Three-index conditions on a few orbitals: quartet CoC at 1.9 Å, (13e, 10o)

The bond is stretched from 1.59 to 1.9 Å. H is the Coulomb Hamiltonian of 13 electrons in the 10 natural orbitals of a ⁴B₂ CASSCF/cc-pVDZ solution, with 10 inner orbitals (6 a₁, 2 b₁, 2 b₂) kept full. This finite model is defined by its integrals in double precision, and its lower bounds say nothing about the continuum.

Orbitals (C2v labels; main atomic weights):
1 (a₁): σ on C; C 2s 87%
2 (b₁): Co 3dπ
3 (a₁): Co 3dδ
4 (a₁): σ; C 2p 39%, Co 3d 27%, Co 4s 20%
5 (b₂): π; Co 3d 73%, C 2p 26%
6 (a₂): Co 3dδ
7 (a₁): σ on Co; Co 3d 53%, Co 4s 42%
8 (b₁): C 2pπ
9 (b₂): π*; C 2p 70%, Co 3d 26%
10 (a₁): σ*; C 2p 53%, Co 4s 21%

The determinant Φ with occupations |2222211100⟩ and unpaired spins up lies at −1418.8537 hartree. E is H's lowest quartet eigenvalue, in millihartree (mEh) from there, and −E will be called the correlation energy. On which orbitals must T1 and T2′ be imposed to mend the DQG lower bound?

Energy bounds are rounded outwards (lower ones down, upper ones up). The gaps and percentages that follow come from the printed numbers.

⟨H⟩ is linear in the one- and two-electron density matrices (the moments), so its minimum under conditions that every state obeys is a lower bound, here certified in interval arithmetic. The minimizing moments are called the optimum. With annihilators a, occupations n = a†a and their total N, ⟨B†B⟩ ≥ 0 for any linear combination B of monomials aa (D), a†a† (Q) or a†a (G). For aaa (T1) or a†aa (T2), the three-electron terms cancel in ⟨B†B + BB†⟩ ≥ 0. T2′ is ⟨B†B + CC†⟩ ≥ 0, where C is of type a†aa and B adds single annihilators to it. The moments are averaged over the quartet (Ψ's below, too), and obey the sum rules ⟨S²⟩ = 15/4 and ⟨X(N − 13)⟩ = 0 for X = 1 or a†a.

Full CI (2,320 ⁴B₂ functions) gives a state Ψ with the leading weights |2222211100⟩ 0.265, |2222111110⟩ 0.169, |2221211101⟩ 0.108, |2221111111⟩ 0.085, |2112221110⟩ 0.059, |2222011120⟩ 0.052 and occupations 1.995, 1.836, 1.831, 1.493, 1.451, 1.167, 1.007, 0.996, 0.718, 0.505. With such a weight, Φ may lie well above the Hartree–Fock determinant, which would make relative gaps look smaller. Another quartet lies only about 1.4 mEh higher, so an optimum may resemble a mixture of states more than Ψ. Ψ proves E ≤ −307.4 and is numerically exact, so a lower bound's gap to that is its own slack. DQG gives E ≥ −379.8 in 1.0 s, a gap of 72.4 mEh, or 24% of the correlation energy.

Restricted to k orbitals, T1 and T2′ are matrices with one row for each operator, or k(2k² − k + 1) spin-adapted rows. The DQG optimum, with (uncertified) occupations 1.982, 1.558, 1.543, 1.619, 1.626, 1.410, 1.361, 0.774, 0.687, 0.439, violates them by over 10⁻⁵ on 11 of the 45 pairs, 75 of the 120 triples and 189 of the 210 quadruples of orbitals. An eigenvalue is the least value of a condition's mean square over B with coefficients of norm 1. Each line below adds the conditions on one of the most violated sets to DQG, or on all sets of a size at once, as separate matrices.
orbitals | rows | lowest eigenvalue | E ≥ | DQG gap closed
{5,9} | 14 | −0.040 | −379.2 | 0.8%
{2,8} | 14 | −0.039 | −379.3 | 0.7%
{4,7,10} | 48 | −0.066 | −378.1 | 2.3%
{4,8,10} | 48 | −0.049 | −379.3 | 0.7%
{1,5,9} | 48 | −0.041 | −379.2 | 0.8%
{4,7,8,10} | 116 | −0.074 | −377.1 | 3.7%
{3,4,7,10} | 116 | −0.071 | −377.6 | 3.0%
{4,6,7,10} | 116 | −0.070 | −377.8 | 2.8%
{4,7,9,10} | 116 | −0.068 | −377.9 | 2.6%
all pairs | 630 | – | −378.7 | 1.5%
all triples | 5760 | – | −376.7 | 4.3%

Now grow the best of those quadruples, 4 [σ], 7 [σ on Co], 8 [C 2pπ] and 10 [σ*], by adding each time the orbital that exposes the lowest eigenvalue. The DQG optimum violates T1 on the set. For B = a₁₀↑a₇↓a₇↑ (braces are anticommutators), {B†, B} = n₇↑n₇↓n₁₀↑ + (1−n₇↑)(1−n₇↓)(1−n₁₀↑) = 1 − n₇↑ − n₇↓ − n₁₀↑ + n₇↑n₇↓ + n₇↑n₁₀↑ + n₇↓n₁₀↑ has the mean 0.002 in Ψ, but −0.031 in that optimum.
The DQG optimum violates T2′ on the set. Take B₁ = a†₇↓a₁₀↑a₇↑ and B₂ = a†₁₀↓a₁₀↑a₄↑.
rounded mean of | Ψ | DQG
{B₁†, B₁} = n₇↑(1−n₇↓)n₁₀↑ + (1−n₇↑)n₇↓(1−n₁₀↑) = n₇↓ − n₇↑n₇↓ + n₇↑n₁₀↑ − n₇↓n₁₀↑ | 0.478 | 0.271
{B₂†, B₂} = n₄↑n₁₀↑(1−n₁₀↓) + (1−n₄↑)(1−n₁₀↑)n₁₀↓ | 0.187 | 0.012
{B₁†, B₂} = −[n₁₀↑ + (1−n₁₀↑)]a†₇↑a†₁₀↓a₇↓a₄↑ = −a†₇↑a†₁₀↓a₇↓a₄↑ | −0.157 | −0.094
In the last column the cross term's size exceeds the Cauchy–Schwarz limit √(0.271×0.012) = 0.057. For B = B₁ + 3B₂, ⟨B†B + BB†⟩ = 0.271 + 9×0.012 − 6×0.094 = −0.185, against 1.219 in Ψ. With 116 rows on {4,7,8,10} (1.2 s), E ≥ −377.1: 3.7% of the DQG gap is closed.

Adding orbital 1, 2, 3, 5, 6 or 9 would expose an eigenvalue of −0.011, −0.041, −0.034, −0.0081, −0.049 or −0.024, so 6 [Co 3dδ] is next. The previous optimum violates T1 on the enlarged set. Take B₁ = a₁₀↑a₇↓a₆↑, B₂ = a₁₀↑a₇↑a₆↓, B₃ = a₁₀↑a₆↑a₄↓ and B₄ = a₁₀↑a₆↓a₄↑.
rounded mean of | Ψ | optimum
{B₁†, B₁} = n₆↑n₇↓n₁₀↑ + (1−n₆↑)(1−n₇↓)(1−n₁₀↑) = 1 − n₆↑ − n₇↓ − n₁₀↑ + n₆↑n₇↓ + n₆↑n₁₀↑ + n₇↓n₁₀↑ | 0.1675 | 0.1453
{B₂†, B₂} = n₆↓n₇↑n₁₀↑ + (1−n₆↓)(1−n₇↑)(1−n₁₀↑) | 0.1532 | 0.0921
{B₃†, B₃} = n₄↓n₆↑n₁₀↑ + (1−n₄↓)(1−n₆↑)(1−n₁₀↑) | 0.0537 | 0.0635
{B₄†, B₄} = n₄↑n₆↓n₁₀↑ + (1−n₄↑)(1−n₆↓)(1−n₁₀↑) | 0.0975 | 0.0409
{B₁†, B₂} = [n₁₀↑ + (1−n₁₀↑)]a†₆↑a†₇↓a₇↑a₆↓ = a†₆↑a†₇↓a₇↑a₆↓ | 0.1362 | 0.0648
{B₁†, B₃} = −[n₆↑n₁₀↑ − (1−n₆↑)(1−n₁₀↑)]a†₇↓a₄↓ = (1 − n₆↑ − n₁₀↑)a†₇↓a₄↓ | −0.0017 | −0.0189
{B₁†, B₄} = [n₁₀↑ + (1−n₁₀↑)]a†₆↑a†₇↓a₆↓a₄↑ = a†₆↑a†₇↓a₆↓a₄↑ | −0.0012 | 0.0205
{B₂†, B₃} = [n₁₀↑ + (1−n₁₀↑)]a†₆↓a†₇↑a₆↑a₄↓ = a†₆↓a†₇↑a₆↑a₄↓ | −0.0012 | 0.0205
{B₂†, B₄} = −[n₆↓n₁₀↑ − (1−n₆↓)(1−n₁₀↑)]a†₇↑a₄↑ = (1 − n₆↓ − n₁₀↑)a†₇↑a₄↑ | 0.0023 | −0.0167
{B₃†, B₄} = [n₁₀↑ + (1−n₁₀↑)]a†₄↓a†₆↑a₆↓a₄↑ = a†₄↓a†₆↑a₆↓a₄↑ | −0.0017 | 0.0343
For B = B₁ − B₂ + 2B₃ − 2B₄, the last column gives ⟨B†B + BB†⟩ = 0.1453 + 0.0921 + 4×0.0635 + 4×0.0409 − 2×0.0648 − 4×0.0189 − 4×0.0205 − 4×0.0205 − 4×0.0167 − 8×0.0343 = −0.0554, against 0.6787 in Ψ.
The previous optimum violates T2′ on the enlarged set. Take B₁ = a†₆↓a₁₀↑a₄↓ and B₂ = a†₆↑a₁₀↑a₄↑.
rounded mean of | Ψ | optimum
{B₁†, B₁} = n₄↓(1−n₆↓)n₁₀↑ + (1−n₄↓)n₆↓(1−n₁₀↑) = n₆↓ − n₄↓n₆↓ + n₄↓n₁₀↑ − n₆↓n₁₀↑ | 0.0550 | 0.0421
{B₂†, B₂} = n₄↑(1−n₆↑)n₁₀↑ + (1−n₄↑)n₆↑(1−n₁₀↑) | 0.0987 | 0.0196
{B₁†, B₂} = −[n₁₀↑ + (1−n₁₀↑)]a†₄↓a†₆↑a₆↓a₄↑ = −a†₄↓a†₆↑a₆↓a₄↑ | 0.0017 | −0.0343
In the last column the cross term's size exceeds the Cauchy–Schwarz limit √(0.0421×0.0196) = 0.0287. For B = B₁ + B₂, ⟨B†B + BB†⟩ = 0.0421 + 0.0196 − 2×0.0343 = −0.0069, against 0.1571 in Ψ. With 230 rows on {4,6,7,8,10} (1.4 s), E ≥ −376.8: 4.1% of the DQG gap is closed.

Adding orbital 1, 2, 3, 5 or 9 would expose an eigenvalue of −0.012, −0.041, −0.032, −0.016 or −0.028, so 2 [Co 3dπ] is next. The previous optimum violates T1 on the enlarged set. For B = a₈↓a₈↑a₂↑, {B†, B} = n₂↑n₈↑n₈↓ + (1−n₂↑)(1−n₈↑)(1−n₈↓) = 1 − n₂↑ − n₈↑ − n₈↓ + n₂↑n₈↑ + n₂↑n₈↓ + n₈↑n₈↓ has the mean 0.015 in Ψ, but −0.033 in that optimum.
The previous optimum violates T2′ on the enlarged set. Take B₁ = a†₄↓a₈↑a₂↓, B₂ = a†₄↓a₈↓a₂↑, B₃ = a†₁₀↓a₈↓a₈↑ and B₄ = a†₄↑a₈↑a₂↑.
rounded mean of | Ψ | optimum
{B₁†, B₁} = n₂↓(1−n₄↓)n₈↑ + (1−n₂↓)n₄↓(1−n₈↑) = n₄↓ − n₂↓n₄↓ + n₂↓n₈↑ − n₄↓n₈↑ | 0.1570 | 0.2114
{B₂†, B₂} = n₂↑(1−n₄↓)n₈↓ + (1−n₂↑)n₄↓(1−n₈↓) | 0.1383 | 0.1707
{B₃†, B₃} = n₈↑n₈↓(1−n₁₀↓) + (1−n₈↑)(1−n₈↓)n₁₀↓ | 0.0291 | 0.0666
{B₄†, B₄} = n₂↑(1−n₄↑)n₈↑ + (1−n₂↑)n₄↑(1−n₈↑) | 0.1192 | 0.0421
{B₁†, B₂} = [(1−n₄↓) + n₄↓]a†₂↓a†₈↑a₈↓a₂↑ = a†₂↓a†₈↑a₈↓a₂↑ | −0.0209 | −0.1494
{B₁†, B₃} = −[n₈↑ + (1−n₈↑)]a†₂↓a†₁₀↓a₈↓a₄↓ = −a†₂↓a†₁₀↓a₈↓a₄↓ | −0.0195 | −0.0801
{B₁†, B₄} = −[n₈↑ + (1−n₈↑)]a†₂↓a†₄↑a₄↓a₂↑ = −a†₂↓a†₄↑a₄↓a₂↑ | 0.0018 | 0.0209
{B₂†, B₃} = [n₈↓ + (1−n₈↓)]a†₂↑a†₁₀↓a₈↑a₄↓ = a†₂↑a†₁₀↓a₈↑a₄↓ | 0.0013 | 0.0356
{B₂†, B₄} = −[n₂↑ + (1−n₂↑)]a†₄↑a†₈↓a₈↑a₄↓ = −a†₄↑a†₈↓a₈↑a₄↓ | −0.0168 | −0.0199
{B₃†, B₄} = −[n₈↑ + (1−n₈↑)]a†₄↑a†₈↓a₁₀↓a₂↑ = −a†₄↑a†₈↓a₁₀↓a₂↑ | −0.0182 | −0.0446
For B = 2B₁ + B₂ + 4B₃ + 4B₄, the last column gives ⟨B†B + BB†⟩ = 4×0.2114 + 0.1707 + 16×0.0666 + 16×0.0421 − 4×0.1494 − 16×0.0801 + 16×0.0209 + 8×0.0356 − 8×0.0199 − 32×0.0446 = −0.0909, against 2.0659 in Ψ. With 402 rows on {2,4,6,7,8,10} (1.7 s), E ≥ −374.6: 7.2% of the DQG gap is closed.

Adding orbital 1, 3, 5 or 9 would expose an eigenvalue of −0.019, −0.050, −0.041 or −0.045, so 3 [Co 3dδ] is next. With 644 rows on {2,3,4,6,7,8,10} (1.9 s), E ≥ −371.9: 11% of the DQG gap is closed.

Adding orbital 1, 5 or 9 would expose an eigenvalue of −0.022, −0.058 or −0.075, so 9 [π*] is next. With 968 rows on {2,3,4,6,7,8,9,10} (3.3 s), E ≥ −369.4: 14% of the DQG gap is closed.

Adding orbital 1 or 5 would expose an eigenvalue of −0.024 or −0.097, so 5 [π] is next. With 1,386 rows on {2,3,4,5,6,7,8,9,10} (8.2 s), E ≥ −346.1: 47% of the DQG gap is closed.

Orbital 1 [σ on C] comes last. With 1,910 rows on {1,2,3,4,5,6,7,8,9,10} (13 s), E ≥ −334.9: 62% of the DQG gap is closed, and 27.5 mEh (8.9% of the correlation energy) is left.

So 9 of the 10 orbitals, with 73% of the rows, bring 75% of what all 10 gain.